# Onsager's bound, improved by the squares of the random-phase approximation: 6 electrons in 5 orbitals of the cation [NH2+]=CNCO with its N1–C2 bond stretched to 1.55 Å

The cation C₂H₇N₂O⁺ (SMILES [NH2+]=CNCO, with its heavy atoms numbered from the left), with its N1–C2 bond stretched from 1.31 to 1.55 Å. Bond lengths in Å: C2–N3 1.30. We keep 6 electrons in 5 localized RHF/6-31G* orbitals, and freeze the other 34. Filled in the mean field: 1 = π(C2–N3), 2 = σ(N1–C2), 3 = p(N1). Empty: 4 = σ*(N1–C2), 5 = π*(C2–N3). The exchange integrals (pq|pq) listed below are rounded up, to keep the repulsion positive.

H = Σ h_pq E_pq + ½ Σ (pq|rs) (E_pq E_rs − δ_qr E_ps), where E_pq = a†_p↑ a_q↑ + a†_p↓ a_q↓. It is defined by these rounded integrals, in millihartree, with h_pq = h_qp and (pq|rs) = (qp|rs) = (rs|pq). Any others are zero.
h11 = −2378, h22 = −3329, h33 = −2691, h44 = −2515, h55 = −2285, h12 = −5, h13 = −73, h14 = 5, h15 = −145, h23 = 4, h24 = −122, h34 = 2, h35 = 61, h45 = 2
(11|11) = 565, (11|22) = 309, (11|33) = 237, (11|44) = 329, (11|55) = 449, (22|22) = 708, (22|33) = 522, (22|44) = 658, (22|55) = 440, (33|33) = 593, (33|44) = 512, (33|55) = 339, (44|44) = 664, (44|55) = 465, (55|55) = 512
(12|12) = 5, (13|13) = 8, (14|14) = 7, (15|15) = 113, (23|23) = 47, (24|24) = 174, (25|25) = 21, (34|34) = 26, (35|35) = 58, (45|45) = 31
(11|12) = 1, (11|13) = −10, (11|14) = 1, (11|15) = −90, (11|24) = −64, (11|25) = 1, (11|35) = 58, (11|45) = −1, (22|12) = 1, (22|13) = 19, (22|14) = −2, (22|15) = 79, (22|24) = 32, (22|35) = −23, (33|13) = −2, (33|14) = −1, (33|15) = 48, (33|23) = −1, (33|24) = 117, (33|35) = −98, (44|12) = 1, (44|13) = 18, (44|14) = −2, (44|15) = 82, (44|24) = 20, (44|35) = −22, (55|12) = 1, (55|13) = 17, (55|15) = 38, (55|24) = −80, (55|25) = 1, (55|35) = 51
(12|14) = −5, (12|15) = 1, (12|23) = 7, (12|24) = −1, (12|25) = 9, (12|34) = −3, (12|45) = −11, (13|15) = 25, (13|24) = −17, (13|35) = 10, (14|15) = −1, (14|23) = −8, (14|25) = −9, (14|34) = 2, (14|45) = 12, (15|23) = 1, (15|24) = −24, (15|35) = 4, (15|45) = −1, (23|25) = 7, (23|34) = 22, (23|45) = −26, (24|35) = −77, (25|34) = −13, (25|45) = −19, (34|45) = −1

Proved bounds are rounded outwards, the gaps between them come from the printed numbers, and a number after “at most” is rounded up. Means, estimates and other approximate numbers below are rounded one at a time, so a list of them can miss its exact total in the last digit, and one that shows as zero may just be small. The bounds and gains that are used to compare choices come from unrounded coefficients, so a proof with rounded ones can differ from them. Choices that are combined are tuned again together, so their gains do not simply add.

The aim is to bound the lowest energy E of 6 electrons from below, by writing H as nonnegative operators plus a one-electron operator. Write E12 for E_pq with p = 1 and q = 2, n1 = E11, T12 = E12 + E21 and |A|² = A†A.

## The repulsion as a sum of squares

Measure the densities from their mean-field values: δn1 = n1 − 2, δn2 = n2 − 2, δn3 = n3 − 2, δn4 = n4 and δn5 = n5. Let X_pq be δn_p for p = q and T_pq for p < q, and W = ½ Σ (pq|rs) X_pq X_rs, summed over p ≤ q and r ≤ s. Then H − W = Σ h_pq E_pq + J − S. Here J is the mean field's Hartree potential less its Hartree energy, and S = ½ Σ (pr|rq) E_pq is the self-interaction:
J = −8004 + 2222 n1 + 3078 n2 + 2704 n3 + 2998 n4 + 2456 n5 + 4 T12 + 14 T13 − 4 T14 + 74 T15 − 2 T23 + 170 T24 + 2 T25 − 126 T35 − 2 T45
S = 349 n1 + 477.5 n2 + 366 n3 + 451 n4 + 367.5 n5 + T12 + 0.5 T13 − 1.5 T14 − 10.5 T15 − 0.5 T23 + 25 T24 + T25 − 8 T35 − 0.5 T45

Completing the square in each X in turn (a Cholesky factorization) writes W as a sum of squares of Hermitian operators, whose weights are all positive: δn1 283, δn2 270, δn3 104, δn4 23, δn5 32, T12 2.5, T13 1.1, T14 0.99, T15 5.3, T23 18, T24 36, T25 1.8, T34 1.1, T35 0.77, T45 1.5. Dropping W, as Onsager did, leaves
H ≥ −8004 − 505 n1 − 728.5 n2 − 353 n3 + 32 n4 − 196.5 n5 − 2 T12 − 59.5 T13 + 2.5 T14 − 60.5 T15 + 2.5 T23 + 23 T24 + T25 + 2 T34 − 57 T35 + 0.5 T45
A one-electron operator is least when the lowest eigenvectors of its matrix are filled with two electrons each. Its eigenvalues, rounded down, are −729.3, −542.5, −339.2, −173 and 32.7, so E ≥ −8004 − 2·729.3 − 2·542.5 − 2·339.2 = −11226. Here and below, weights and slacks are shown rounded, but the weights' signs and the bounds on the eigenvalues were checked in exact arithmetic.

## A trial state

H is small enough to diagonalize numerically, so we use the ground state and its energy to choose a short trial state, allowing up to seven configurations and 26 determinants in all. For an upper bound, mix these configurations, where |22↑0↓⟩ means a†_1↑ a†_1↓ a†_2↑ a†_2↓ a†_3↑ a†_5↓ acting on the vacuum, and so on:
φ1 = |22200⟩
φ2 = |20220⟩
φ3 = |02202⟩
φ4 = |2↑↑↓↓⟩ − |2↑↓↓↑⟩ − |2↓↑↑↓⟩ + |2↓↓↑↑⟩
φ5 = |22002⟩
φ6 = |22↑0↓⟩ − |22↓0↑⟩
φ7 = |2↑0↓2⟩ − |2↓0↑2⟩
The determinant |22200⟩ has the energy −2·2378 − 2·3329 − 2·2691 + 565 + 708 + 593 + 4·309 + 4·237 + 4·522 − 2·5 − 2·8 − 2·47 = −10778. By the Slater–Condon rules, the lower triangle of ⟨φi|H + 10778|φj⟩ is
φ1: 0
φ2: 174, 1662
φ3: 113, 0, 933
φ4: 282, 256, 0, 5550
φ5: 58, 0, 8, 256, 1093
φ6: 2, 0, −50, 710, 300, 782
φ7: 0, 0, 0, −620, −708, −282, 4218
Take ψ = 100 φ1 − 9 φ2 − 11 φ3 − 5 φ4 − 6 φ5 + 5 φ6 − φ7. Then ⟨ψ|H + 10778|ψ⟩ = −482439 and ⟨ψ|ψ⟩ = 10390, so E ≤ −10778 − 482439/10390 ≤ −10824.4.

## Where the slack is

Dropping W treats every X as if it could stay at zero. But in |22200⟩ a transition density T_ia, from an orbital i to an emptier orbital a, has ⟨T_ia²⟩ = n_i − n_a, so the loss should be near ½ Σ (n_i − n_a)(ia|ia) = 7 + 113 + 174 + 21 + 26 + 58 = 399. The bounds are in fact about 401.6 apart, of which ⟨W⟩ in ψ is 332.3, and 69.3 is the one-electron operator's mean in ψ above its minimum.

## Squares that nearly vanish on the ground state

The de-excitation E_ia gives zero on the mean-field state, so a square built around it wastes little. With a little T_ia added, w E_ia + c T_ia = (w + c) E_ia + c E_ai has the form of an annihilation operator of the random-phase approximation. For any C = Σ c_pq X_pq and w > 0,
|w E_ia + C|²/w = w E_ai E_ia + ½ (T_ia C + C T_ia) + C²/w + ½ [E_ai − E_ia, C].
The two middle terms come out of W. The commutator is a one-electron operator, by [E_pq, E_rs] = δ_qr E_ps − δ_ps E_rq. The first term has to be paid for by the gap between the two orbitals' levels, which are the coefficients of n_i and n_a in the bound on H above. The operator E_ai E_ia is at most 2, and vanishes if a is empty or i is full, so for any split w = u + v with u, v ≥ 0,
2u (2 − n_i) + 2v n_a − w E_ai E_ia ≥ 0.
Subtracting this from H raises level i by 2u and lowers level a by 2v. For an estimate take C = c T_ia alone. It uses up the term ½ K T_ia² of W, where K = (ia|ia), when c + c²/w = K/2, and its commutator c (n_a − n_i) then gains c for each electron that i has more than a. The levels meet when 2w + 2c reaches their gap Δ, which gives c = KΔ/(2K + 2Δ).

| excitation i → a | K | Δ | c | w | estimated gain |
| --- | --- | --- | --- | --- | --- |
| 1 → 4 | 7 | 537 | 3.5 | 265 | 7 |
| 1 → 5 | 113 | 308.5 | 41.4 | 113 | 83 |
| 2 → 4 | 174 | 760.5 | 71 | 309 | 142 |
| 2 → 5 | 21 | 532 | 10 | 256 | 20 |
| 3 → 4 | 26 | 385 | 12.2 | 180 | 24 |
| 3 → 5 | 58 | 156.5 | 21 | 57 | 42 |

Excitations that share an orbital have to share its distance from the Fermi level, so begin with the best set that share none, leaving out any that gains under a tenth as much as the largest. That is 1 → 5 and 2 → 4, for an estimated gain of 225. Once T_ia² is used up, W can stay positive only if its other terms with T_ia go too. So each further X_pq enters C with about (ia|pq)/(1 + 2c/w), less whatever any other squares already take of that coupling. Since all the levels have to fit around one Fermi level, we take w and its split into u and v from a numerical optimization of every coefficient, and then tune them to suit this rule for C.

For 1 → 5 take u = 110 and v = 0:
440 − 220 n1 − 110 E51E15 ≥ 0
|110 E15 + C15|²/110 ≥ 0, with C15 = 40.8 T15 − 53.7 δn1 + 46.4 δn2 + 31.2 δn3 + 47.8 δn4 + 19.4 δn5 + 0.5 T12 + 13.9 T13 − 0.6 T14 + 0.6 T23 − 4.5 T24 − 0.1 T35 − 0.6 T45
½ [E51 − E15, C15] = −40.8 n1 + 40.8 n5 + 0.05 T13 + 0.3 T14 − 36.55 T15 + 0.25 T25 + 6.95 T35 − 0.3 T45

For 2 → 4 take u = 200 and v = 52:
800 − 400 n2 + 104 n4 − 252 E42E24 ≥ 0
|252 E24 + C24|²/252 ≥ 0, with C24 = 68.2 T24 − 44.4 δn1 + 23.2 δn2 + 77.5 δn3 + 15.5 δn4 − 50.8 δn5 − 0.6 T12 − 10.3 T13 − 10.4 T15 − 49.9 T35
½ [E42 − E24, C24] = −68.2 n2 + 68.2 n4 − 0.3 T14 + 3.85 T24

Subtract all these nonnegative operators from H. An exact Cholesky factorization confirms that what remains of W is still a sum of squares. Its terms in the T_ia² are roughly
3.5 T14² + 0.14 T15² + 0.16 T24² + 11 T25² + 13 T34² + 19 T35²
Dropping it leaves
H ≥ −9244 − 244.2 n1 − 260.3 n2 − 353 n3 − 140.2 n4 − 237.3 n5 − 2 T12 − 59.55 T13 + 2.5 T14 − 23.95 T15 + 2.5 T23 + 19.15 T24 + 0.75 T25 + 2 T34 − 63.95 T35 + 0.8 T45
Its eigenvalues, rounded down, are −406.8, −263.5, −219.2, −208.5 and −137.2, so E ≥ −9244 − 2·406.8 − 2·263.5 − 2·219.2 = −11023.

The lower bound is at most 198.6 below the upper bound. Evaluating each nonnegative part in ψ shows where that slack lies.

| part | slack |
| --- | --- |
| the bound on E51E15 | 2.6 |
| the square for 1 → 5 | 13.1 |
| the bound on E42E24 | 3.9 |
| the square for 2 → 4 | 15.2 |
| what remains of W | 105.0 |
| the one-electron part | 58.8 |

## What to add next

- A square for another excitation takes its exchange integral out of W, but competes for the same gaps.
- The bound on E_ai E_ia is loose when both electrons have moved from i to a. Squares of pair operators can put that slack to use. A plain square leaves a loss of K − 2c = K²/(K + Δ), which is roughly twice the pair's true correlation energy, so they should win back about half of that.
- Any sum q of the δn is an integer, so q(q + 1) ≥ 0 and q(q − 1) ≥ 0. Subtracting a multiple of the first spends some of W to lower those orbitals' levels, and of the second to raise them, which can leave more room for u and v.
- A leftover term in T_ia lets the one-electron part mix i and a without paying any repulsion. Centring the squares on another density adds that density's potential, which can cancel the term.

With every coefficient optimized numerically, the inequalities used so far would give about −11019.9. The table has a selection of candidates. The last column is how much each candidate would add to that, optimized in the same way (computed, not proved).

| candidate | evidence | gain |
| --- | --- | --- |
| a square for 1 → 4 | what remains of W's T14² term is 7 in ψ, and level 4 is now 104 above level 1 | 3.0 |
| a square for 2 → 5 | what remains of W's T25² term is 20 in ψ, and level 5 is now 23 above level 2 | 13.8 |
| a square for 3 → 4 | what remains of W's T34² term is 26 in ψ, and level 4 is now 213 above level 3 | 18.4 |
| a square for 3 → 5 | what remains of W's T35² term is 34 in ψ, and level 5 is now 116 above level 3 | 40.6 |
| pair squares for 1 → 5 | ½ K²/(K + Δ) ≈ 15.1 | 4.1 |
| pair squares for 2 → 4 | ½ K²/(K + Δ) ≈ 16.2 | 14.3 |
| a downward shift of levels 1 and 5 | now at −244 and −237 | 0.0 |
| an upward shift of levels 1 and 5 | now at −244 and −237 | 2.5 |
| new centres | T35 has the coefficient −64, and level 5 is now 116 above level 3 | 45.2 |

Go through the best candidates in order of gain, keeping each that still adds enough to those already kept, up to three now and two more in a second and last round. What counts as enough is set afresh in each round, from its best gain and the distance to the upper bound. Take new centres, a square for 3 → 5 and a square for 3 → 4, for a bound of about −10918.2.

After that the others would add: a square for 1 → 4, 4.5; a square for 2 → 5, 8.2; pair squares for 1 → 5, 10.2; pair squares for 2 → 4, 11.8; a downward shift of levels 1 and 5, 0.0; an upward shift of levels 1 and 5, 3.6.

Take pair squares for 2 → 4 and pair squares for 1 → 5 as well, for a bound of about −10896.3.

## The improved proof

Start again from Onsager's form of H, with new weights and with operators D in place of the C. The weights are found as before, and the D follow the same rule as the C. With that rule and the rounding, the proof can fall short of the optimized bound.

With the pair operator P_p = a_p↓ a_p↑, the bound on E_ai E_ia still holds after subtracting 2u |P_i†|² + 2v |P_a|². Put in their place 2u |P_i† + t P_a†|² + 2v |P_a + t P_i|², which nearly vanish if −t is near the amplitude for moving the pair from i to a. Since 2 (P_a†P_i + P_i†P_a) = T_ia² − 2 E_ai E_ia + n_a − n_i, 2|P_i|² ≤ n_i and 2|P_a†|² ≤ 2 − n_a, that gives
2u (2 − n_i) + 2v n_a + ½ s (T_ia² + n_a − n_i) + u t² (2 − n_a) + v t² n_i − w E_ai E_ia ≥ 0,
where s = 2 (u + v) t and w = u + v + s. We round u t² and v t² up.

For 1 → 5 take u = 74, v = 0 and s = 31, so that t ≈ 0.21:
302.6 − 163.5 n1 + 12.2 n5 + 15.5 T15² − 105 E51E15 ≥ 0
|105 E15 + D15|²/105 ≥ 0, with D15 = 31.1 T15 − 58.9 δn1 + 50.9 δn2 + 34.3 δn3 + 52.3 δn4 + 21 δn5 + 0.6 T12 + 15.1 T13 − 0.6 T14 + 0.6 T23 − 4.3 T24 − 0.1 T35 − 0.6 T45
½ [E51 − E15, D15] = −31.1 n1 + 31.1 n5 + 0.05 T13 + 0.3 T14 − 39.95 T15 + 0.3 T25 + 7.55 T35 − 0.3 T45

For 2 → 4 take u = 209, v = 52 and s = 61, so that t ≈ 0.12:
841.8 − 447.7 n2 + 131.6 n4 + 30.5 T24² − 322 E42E24 ≥ 0
|322 E24 + D24|²/322 ≥ 0, with D24 = 48 T24 − 46.9 δn1 + 25.8 δn2 + 82.1 δn3 + 16.3 δn4 − 55.6 δn5 − 0.8 T12 − 11.2 T13 − 13.2 T15 − 50.4 T35
½ [E42 − E24, D24] = −48 n2 + 48 n4 − 0.4 T14 + 4.75 T24

For 3 → 5 take u = 43 and v = 0:
172 − 86 n3 − 43 E53E35 ≥ 0
|43 E35 + D35|²/43 ≥ 0, with D35 = 15.5 T35 + 25.1 δn1 − 8.6 δn2 − 42 δn3 − 9.8 δn4 + 19.5 δn5 − 0.1 T12 + 3.8 T13 − 6.7 T24
½ [E53 − E35, D35] = −15.5 n3 + 15.5 n5 + 1.9 T15 − 30.75 T35

For 3 → 4 take u = 0 and v = 38:
76 n4 − 38 E43E34 ≥ 0
|38 E34 + D34|²/38 ≥ 0, with D34 = 10.2 T34 − 1.9 T12 + 1.3 T14 + 14.3 T23 − 8.4 T25 − 0.6 T45
½ [E43 − E34, D34] = −10.2 n3 + 10.2 n4 − 0.65 T13 + 7.15 T24 + 0.3 T35

To recentre, replace each X by X − x in the D and in what remains of W, and each E_ia in its square by E_ia − x_ia/2. These squares stay nonnegative, and the commutators don't change. The x are tuned numerically along with the weights, and x_ia tends to have the opposite sign to the leftover coefficient of T_ia:
−0.08 for δn1, −0.04 for δn2, −0.1 for δn3, 0.04 for δn4, 0.2 for δn5, 0.06 for T12, 0.12 for T13, −0.1 for T14, 0.02 for T15, −0.1 for T23, 0.12 for T24, −0.12 for T25, 0.02 for T34, 0.24 for T35, −0.1 for T45
The old squares minus the new ones is linear in the X, and joins the one-electron part. It is Σ (pq|rs) x_pq (X_rs − ½ x_rs) + ½ Σ (w − 2s) x_ia (T_ia − ½ x_ia). That comes to
−41.0361 + 24.88 n1 + 11.52 n2 − 19.42 n3 + 16.9 n4 + 38.96 n5 + 0.08 T12 + 6.18 T13 − 0.28 T14 + 14.05 T15 − 1.16 T23 − 11.24 T24 − 0.02 T25 − 0.02 T34 + 26.52 T35 − 0.04 T45

Subtract all these nonnegative operators from H. An exact Cholesky factorization confirms that what remains of W is still a sum of squares. Its terms in the T_ia² are roughly
3.5 T14² + 0.15 T15² + 0.12 T24² + 8.6 T25² + 0.062 T34² + 0.024 T35²
Dropping it leaves
H ≥ −9361.4361 − 285.52 n1 − 221.28 n2 − 260.72 n3 − 216.9 n4 − 216.34 n5 − 1.92 T12 − 52.72 T13 + 2.32 T14 − 8.4 T15 + 1.34 T23 − 0.14 T24 + 0.68 T25 + 1.98 T34 − 7.58 T35 + 0.76 T45
Its eigenvalues, rounded down, are −328.6, −222.8, −217.7, −216.9 and −215, so E ≥ −9361.4361 − 2·328.6 − 2·222.8 − 2·217.7 = −10899.6361.

The lower bound is at most 75.3 below the upper bound. Evaluating each nonnegative part in ψ shows where that slack lies.

| part | slack |
| --- | --- |
| the bound on E51E15 | 1.6 |
| the square for 1 → 5 | 8.6 |
| the bound on E42E24 | 0.8 |
| the square for 2 → 4 | 4.2 |
| the bound on E53E35 | 0.3 |
| the square for 3 → 5 | 11.3 |
| the bound on E43E34 | 1.7 |
| the square for 3 → 4 | 12.7 |
| what remains of W | 29.4 |
| the one-electron part | 4.5 |
| rounding of the total and of the rows above | 0.2 |

## Result

So, rounding outwards, −10899.7 ≤ E ≤ −10824.4 is proved for this Hamiltonian. The window is 75.3 millihartree wide, against the 46.4 by which the upper bound lies below the mean-field determinant. Diagonalizing in floating point gives E ≈ −10828.1, which isn't part of the proof.

# The same method for 6 electrons in 5 orbitals of the cation [NH2+]=CNCO with its N1–C2 bond stretched to 2.20 Å

The cation C₂H₇N₂O⁺ (SMILES [NH2+]=CNCO, with its heavy atoms numbered from the left), with its N1–C2 bond stretched from 1.31 to 2.20 Å. Bond lengths in Å: C2–N3 1.30. We keep 6 electrons in 5 localized RHF/6-31G* orbitals, and freeze the other 34. Filled in the mean field: 1 = π(C2–N3), 2 = σ(N1–C2), 3 = p(N1). Empty: 4 = σ*(N1–C2), 5 = π*(C2–N3). The exchange integrals (pq|pq) listed below are rounded up, to keep the repulsion positive.

H = Σ h_pq E_pq + ½ Σ (pq|rs) (E_pq E_rs − δ_qr E_ps), where E_pq = a†_p↑ a_q↑ + a†_p↓ a_q↓. It is defined by these rounded integrals, in millihartree, with h_pq = h_qp and (pq|rs) = (qp|rs) = (rs|pq). Any others are zero.
h11 = −2230, h22 = −2561, h33 = −2393, h44 = −2401, h55 = −2022, h12 = −4, h13 = −15, h14 = 4, h15 = −92, h23 = 3, h24 = −122, h34 = 2, h35 = 23, h45 = 1
(11|11) = 553, (11|22) = 289, (11|33) = 180, (11|44) = 287, (11|55) = 475, (22|22) = 499, (22|33) = 407, (22|44) = 506, (22|55) = 373, (33|33) = 649, (33|44) = 486, (33|55) = 218, (44|44) = 566, (44|55) = 368, (55|55) = 533
(12|12) = 7, (13|13) = 1, (14|14) = 6, (15|15) = 130, (23|23) = 19, (24|24) = 177, (25|25) = 23, (34|34) = 24, (35|35) = 8, (45|45) = 20
(11|12) = 1, (11|13) = −6, (11|14) = 1, (11|15) = −85, (11|24) = −85, (11|25) = 1, (11|35) = 23, (11|45) = −1, (22|12) = 1, (22|13) = 6, (22|14) = −2, (22|15) = 68, (22|24) = −13, (22|34) = −1, (22|35) = −4, (33|12) = −1, (33|13) = −2, (33|14) = −2, (33|15) = 27, (33|24) = 159, (33|35) = −47, (44|13) = 3, (44|14) = −2, (44|15) = 63, (44|24) = 43, (44|34) = −1, (44|35) = −16, (55|12) = 1, (55|13) = 3, (55|15) = 32, (55|24) = −124, (55|25) = 1, (55|35) = 25
(12|14) = −5, (12|15) = 1, (12|23) = 3, (12|24) = −1, (12|25) = 11, (12|45) = −10, (13|15) = 9, (13|24) = −5, (13|35) = 1, (14|15) = −1, (14|23) = −2, (14|25) = −9, (14|45) = 9, (15|24) = −34, (15|25) = 1, (15|35) = 1, (23|25) = 5, (23|34) = 19, (23|45) = −7, (24|35) = −29, (25|34) = −2, (25|45) = −20, (34|45) = −2

The aim is to bound the lowest energy E of 6 electrons from below, by writing H as nonnegative operators plus a one-electron operator.

## The repulsion as a sum of squares

Measure the densities from their mean-field values: δn1 = n1 − 2, δn2 = n2 − 2, δn3 = n3 − 2, δn4 = n4 and δn5 = n5. Then H − W = Σ h_pq E_pq + J − S.
J = −6906 + 2044 n1 + 2390 n2 + 2472 n3 + 2558 n4 + 2132 n5 + 2 T12 − 4 T13 − 6 T14 + 20 T15 + 122 T24 + 2 T25 − 2 T34 − 56 T35 − 2 T45
S = 348.5 n1 + 362.5 n2 + 350.5 n3 + 396.5 n4 + 357 n5 + 1.5 T12 − 2 T13 − T14 − 16 T15 + 12 T24 + T25 − 0.5 T34 − 5 T35 − 0.5 T45

Completing the square in each X in turn (a Cholesky factorization) writes W as a sum of squares of Hermitian operators, whose weights are all positive: δn1 277, δn2 174, δn3 154, δn4 18, δn5 36, T12 3.5, T13 0.11, T14 1.2, T15 12, T23 8.8, T24 24, T25 2.5, T34 1.2, T35 0.11, T45 0.71. Dropping W, as Onsager did, leaves
H ≥ −6906 − 534.5 n1 − 533.5 n2 − 271.5 n3 − 239.5 n4 − 247 n5 − 3.5 T12 − 17 T13 − T14 − 56 T15 + 3 T23 − 12 T24 + T25 + 0.5 T34 − 28 T35 − 0.5 T45
Its eigenvalues, rounded down, are −547.5, −533.4, −282.6, −239.1 and −223.7, so E ≥ −6906 − 2·547.5 − 2·533.4 − 2·282.6 = −9633.

## A trial state

H is small enough to diagonalize numerically, so we use the ground state and its energy to choose a short trial state, allowing up to seven configurations and 26 determinants in all. For an upper bound, mix these configurations, where |22↑0↓⟩ means a†_1↑ a†_1↓ a†_2↑ a†_2↓ a†_3↑ a†_5↓ acting on the vacuum, and so on:
φ1 = |22200⟩
φ2 = |20220⟩
φ3 = |02202⟩
φ4 = |2↑↑↓↓⟩ − |2↑↓↓↑⟩ − |2↓↑↑↓⟩ + |2↓↓↑↑⟩
φ5 = |↑↓2↑↓⟩ − |↑↓2↓↑⟩ − |↓↑2↑↓⟩ + |↓↑2↓↑⟩
φ6 = |00222⟩
φ7 = |22↑0↓⟩ − |22↓0↑⟩
The determinant |22200⟩ has the energy −2·2230 − 2·2561 − 2·2393 + 553 + 499 + 649 + 4·289 + 4·180 + 4·407 − 2·7 − 2·1 − 2·19 = −9217. By the Slater–Condon rules, the lower triangle of ⟨φi|H + 9217|φj⟩ is
φ1: 0
φ2: 177, 687
φ3: 130, 0, 838
φ4: 112, 102, 0, 3004
φ5: 86, 28, 28, 38, 2212
φ6: 0, 130, 177, 0, 86, 1517
φ7: 0, 0, −18, 1058, −14, 0, 674
Take ψ = 100 φ1 − 23 φ2 − 15 φ3 − 4 φ4 − 3 φ5 + 4 φ6 + 5 φ7. Then ⟨ψ|H + 9217|ψ⟩ = −744693 and ⟨ψ|ψ⟩ = 10920, so E ≤ −9217 − 744693/10920 ≤ −9285.1.

## Where the slack is

Dropping W treats every X as if it could stay at zero. But in |22200⟩ a transition density T_ia, from an orbital i to an emptier orbital a, has ⟨T_ia²⟩ = n_i − n_a, so the loss should be near ½ Σ (n_i − n_a)(ia|ia) = 6 + 130 + 177 + 23 + 24 + 8 = 368. The bounds are in fact about 347.9 apart, of which ⟨W⟩ in ψ is 259.1, and 88.7 is the one-electron operator's mean in ψ above its minimum. Rounding accounts for the remaining 0.1.

## Squares that nearly vanish on the ground state

| excitation i → a | K | Δ | c | w | estimated gain |
| --- | --- | --- | --- | --- | --- |
| 1 → 4 | 6 | 295 | 3 | 145 | 6 |
| 1 → 5 | 130 | 287.5 | 45 | 99 | 90 |
| 2 → 4 | 177 | 294 | 55 | 92 | 110 |
| 2 → 5 | 23 | 286.5 | 10.6 | 133 | 21 |
| 3 → 4 | 24 | 32 | 7 | 9 | 14 |
| 3 → 5 | 8 | 24.5 | 3 | 9 | 6 |

Excitations that share an orbital have to share its distance from the Fermi level, so begin with the best set that share none, leaving out any that gains under a tenth as much as the largest. That is 1 → 5 and 2 → 4, for an estimated gain of 200. Once T_ia² is used up, W can stay positive only if its other terms with T_ia go too. So each further X_pq enters C with about (ia|pq)/(1 + 2c/w), less whatever any other squares already take of that coupling.

For 1 → 5 take u = 60 and v = 0:
240 − 120 n1 − 60 E51E15 ≥ 0
|60 E15 + C15|²/60 ≥ 0, with C15 = 38.8 T15 − 40.7 δn1 + 29.3 δn2 + 18.2 δn3 + 29.4 δn4 + 9.1 δn5 + 0.4 T12 + 3.8 T13 − 0.4 T14 − 6.1 T24 + 0.4 T25 − 0.7 T35
½ [E51 − E15, C15] = −38.8 n1 + 38.8 n5 − 0.2 T12 + 0.35 T13 − 24.9 T15 + 0.2 T25 + 1.9 T35 − 0.2 T45

For 2 → 4 take u = 86 and v = 0:
344 − 172 n2 − 86 E42E24 ≥ 0
|86 E24 + C24|²/86 ≥ 0, with C24 = 53.9 T24 − 41.4 δn1 − 3.1 δn2 + 72.2 δn3 + 21.7 δn4 − 54.2 δn5 − 0.4 T12 − 1.9 T13 − 8.8 T15 − 12.9 T35
½ [E42 − E24, C24] = −53.9 n2 + 53.9 n4 − 0.2 T14 − 12.4 T24

Subtract all these nonnegative operators from H. An exact Cholesky factorization confirms that what remains of W is still a sum of squares. Its terms in the T_ia² are roughly
3.0 T14² + 0.21 T15² + 0.20 T24² + 11 T25² + 12 T34² + 2.1 T35²
Dropping it leaves
H ≥ −7490 − 375.7 n1 − 307.6 n2 − 271.5 n3 − 293.4 n4 − 285.8 n5 − 3.3 T12 − 17.35 T13 − 0.8 T14 − 31.1 T15 + 3 T23 + 0.4 T24 + 0.8 T25 + 0.5 T34 − 29.9 T35 − 0.3 T45
Its eigenvalues, rounded down, are −391.2, −308.6, −293.9, −292.9 and −247.6, so E ≥ −7490 − 2·391.2 − 2·308.6 − 2·293.9 = −9477.4.

The lower bound is at most 192.3 below the upper bound.

| part | slack |
| --- | --- |
| the bound on E51E15 | 2.9 |
| the square for 1 → 5 | 22.3 |
| the bound on E42E24 | 9.0 |
| the square for 2 → 4 | 13.7 |
| what remains of W | 66.2 |
| the one-electron part | 78.1 |
| rounding of the total and of the rows above | 0.1 |

## What to add next

With every coefficient optimized numerically, the inequalities used so far would give about −9475.1. The table has a selection of candidates. The last column is how much each candidate would add to that, optimized in the same way (computed, not proved).

| candidate | evidence | gain |
| --- | --- | --- |
| a square for 1 → 4 | what remains of W's T14² term is 6 in ψ, and level 4 is now 82 above level 1 | 2.3 |
| a square for 2 → 5 | what remains of W's T25² term is 21 in ψ, and level 5 is now 22 above level 2 | 4.5 |
| a square for 3 → 4 | what remains of W's T34² term is 23 in ψ, and level 4 is now 22 below level 3 | 1.0 |
| a square for 3 → 5 | what remains of W's T35² term is 4 in ψ, and level 5 is now 14 below level 3 | 6.5 |
| pair squares for 1 → 5 | ½ K²/(K + Δ) ≈ 20.2 | 6.4 |
| pair squares for 2 → 4 | ½ K²/(K + Δ) ≈ 33.3 | 4.6 |
| an upward shift of levels 2 and 4 | now at −308 and −293 | 4.8 |
| a downward shift of level 3 | now at −272 | 14.3 |
| new centres | T35 has the coefficient −30, and level 5 is now 14 below level 3 | 59.8 |

Take new centres, for a bound of about −9415.3. We also tried a downward shift of level 3 on top of that, but the gain was only 1.8.

After that the others would add: a square for 1 → 4, 3.0; a square for 2 → 5, 6.5; a square for 3 → 4, 6.1; a square for 3 → 5, 20.8; pair squares for 1 → 5, 11.7; pair squares for 2 → 4, 15.7; an upward shift of levels 2 and 4, 3.9; a downward shift of level 3, 1.8.

Take a square for 3 → 5 and pair squares for 2 → 4 as well, for a bound of about −9379.4.

## The improved proof

Start again from Onsager's form of H, with new weights and with operators D in place of the C.

For 1 → 5 take u = 90 and v = 0:
360 − 180 n1 − 90 E51E15 ≥ 0
|90 E15 + D15|²/90 ≥ 0, with D15 = 43.2 T15 − 47.8 δn1 + 34.2 δn2 + 21.4 δn3 + 34.4 δn4 + 10.4 δn5 + 0.5 T12 + 4.4 T13 − 0.5 T14 − 7.7 T24 + 0.5 T25 − 0.8 T35
½ [E51 − E15, D15] = −43.2 n1 + 43.2 n5 − 0.25 T12 + 0.4 T13 − 29.1 T15 + 0.25 T25 + 2.2 T35 − 0.25 T45

For 2 → 4 take u = 82, v = 0 and s = 43, so that t ≈ 0.26:
339.4 − 185.5 n2 + 15.8 n4 + 21.5 T24² − 125 E42E24 ≥ 0
|125 E24 + D24|²/125 ≥ 0, with D24 = 47.8 T24 − 51.9 δn1 − 4.5 δn2 + 89.8 δn3 + 26.8 δn4 − 68.4 δn5 − 0.5 T12 − 2.4 T13 − 0.1 T14 − 10.7 T15 + 0.1 T25 − 15.8 T35
½ [E42 − E24, D24] = −47.8 n2 + 47.8 n4 + 0.05 T12 − 0.25 T14 − 15.65 T24 + 0.05 T45

For 3 → 5 take u = 0 and v = 7:
14 n5 − 7 E53E35 ≥ 0
|7 E35 + D35|²/7 ≥ 0, with D35 = 1.6 T35 + 6.2 δn1 − 3.1 δn2 − 16.4 δn3 − 5.9 δn4 + 5.4 δn5 − 0.1 T12 + 0.3 T13 − 0.1 T15 − 0.9 T24
½ [E53 − E35, D35] = −1.6 n3 + 1.6 n5 + 0.05 T13 + 0.15 T15 − 10.9 T35

To recentre, replace each X by X − x in the D and in what remains of W, and each E_ia in its square by E_ia − x_ia/2. The x are tuned numerically along with the weights, and x_ia tends to have the opposite sign to the leftover coefficient of T_ia:
−0.1 for δn1, −0.14 for δn2, −0.18 for δn3, 0.26 for δn4, 0.18 for δn5, 0.24 for T12, 0.24 for T13, 0.08 for T14, 0.06 for T15, −0.28 for T23, 0.22 for T24, −0.16 for T25, 0.12 for T34, 0.48 for T35, −0.14 for T45
The old squares minus the new ones is linear in the X, and joins the one-electron part. It is Σ (pq|rs) x_pq (X_rs − ½ x_rs) + ½ Σ (w − 2s) x_ia (T_ia − ½ x_ia). That comes to
−73.1923 + 18.06 n1 + 27.38 n2 − 13.04 n3 + 32.38 n4 + 40.1 n5 + 0.04 T12 + 1.6 T13 − 0.02 T14 + 21.92 T15 − 2.3 T23 − 3.61 T24 − 0.46 T25 − 1.96 T34 + 6.5 T35 + 0.54 T45

Subtract all these nonnegative operators from H. An exact Cholesky factorization confirms that what remains of W is still a sum of squares. Its terms in the T_ia² are roughly
3.0 T14² + 0.15 T15² + 0.15 T24² + 11 T25² + 12 T34² + 0.030 T35²
Dropping it leaves
H ≥ −7678.5923 − 293.24 n1 − 272.82 n2 − 282.94 n3 − 270.72 n4 − 265.7 n5 − 3.26 T12 − 15.85 T13 − 0.77 T14 − 5.13 T15 + 0.7 T23 + 0.04 T24 + 0.29 T25 − 1.46 T34 − 12.8 T35 + 0.24 T45
Its eigenvalues, rounded down, are −308.3, −277, −271.1, −270.8 and −258.5, so E ≥ −7678.5923 − 2·308.3 − 2·277 − 2·271.1 = −9391.3923.

The lower bound is at most 106.3 below the upper bound.

| part | slack |
| --- | --- |
| the bound on E51E15 | 4.4 |
| the square for 1 → 5 | 15.9 |
| the bound on E42E24 | 0.8 |
| the square for 2 → 4 | 5.3 |
| the bound on E53E35 | 0.7 |
| the square for 3 → 5 | 4.3 |
| what remains of W | 60.7 |
| the one-electron part | 14.2 |

## Result

So, rounding outwards, −9391.4 ≤ E ≤ −9285.1 is proved for this Hamiltonian. The window is 106.3 millihartree wide, against the 68.1 by which the upper bound lies below the mean-field determinant. Diagonalizing in floating point gives E ≈ −9289.8, which isn't part of the proof.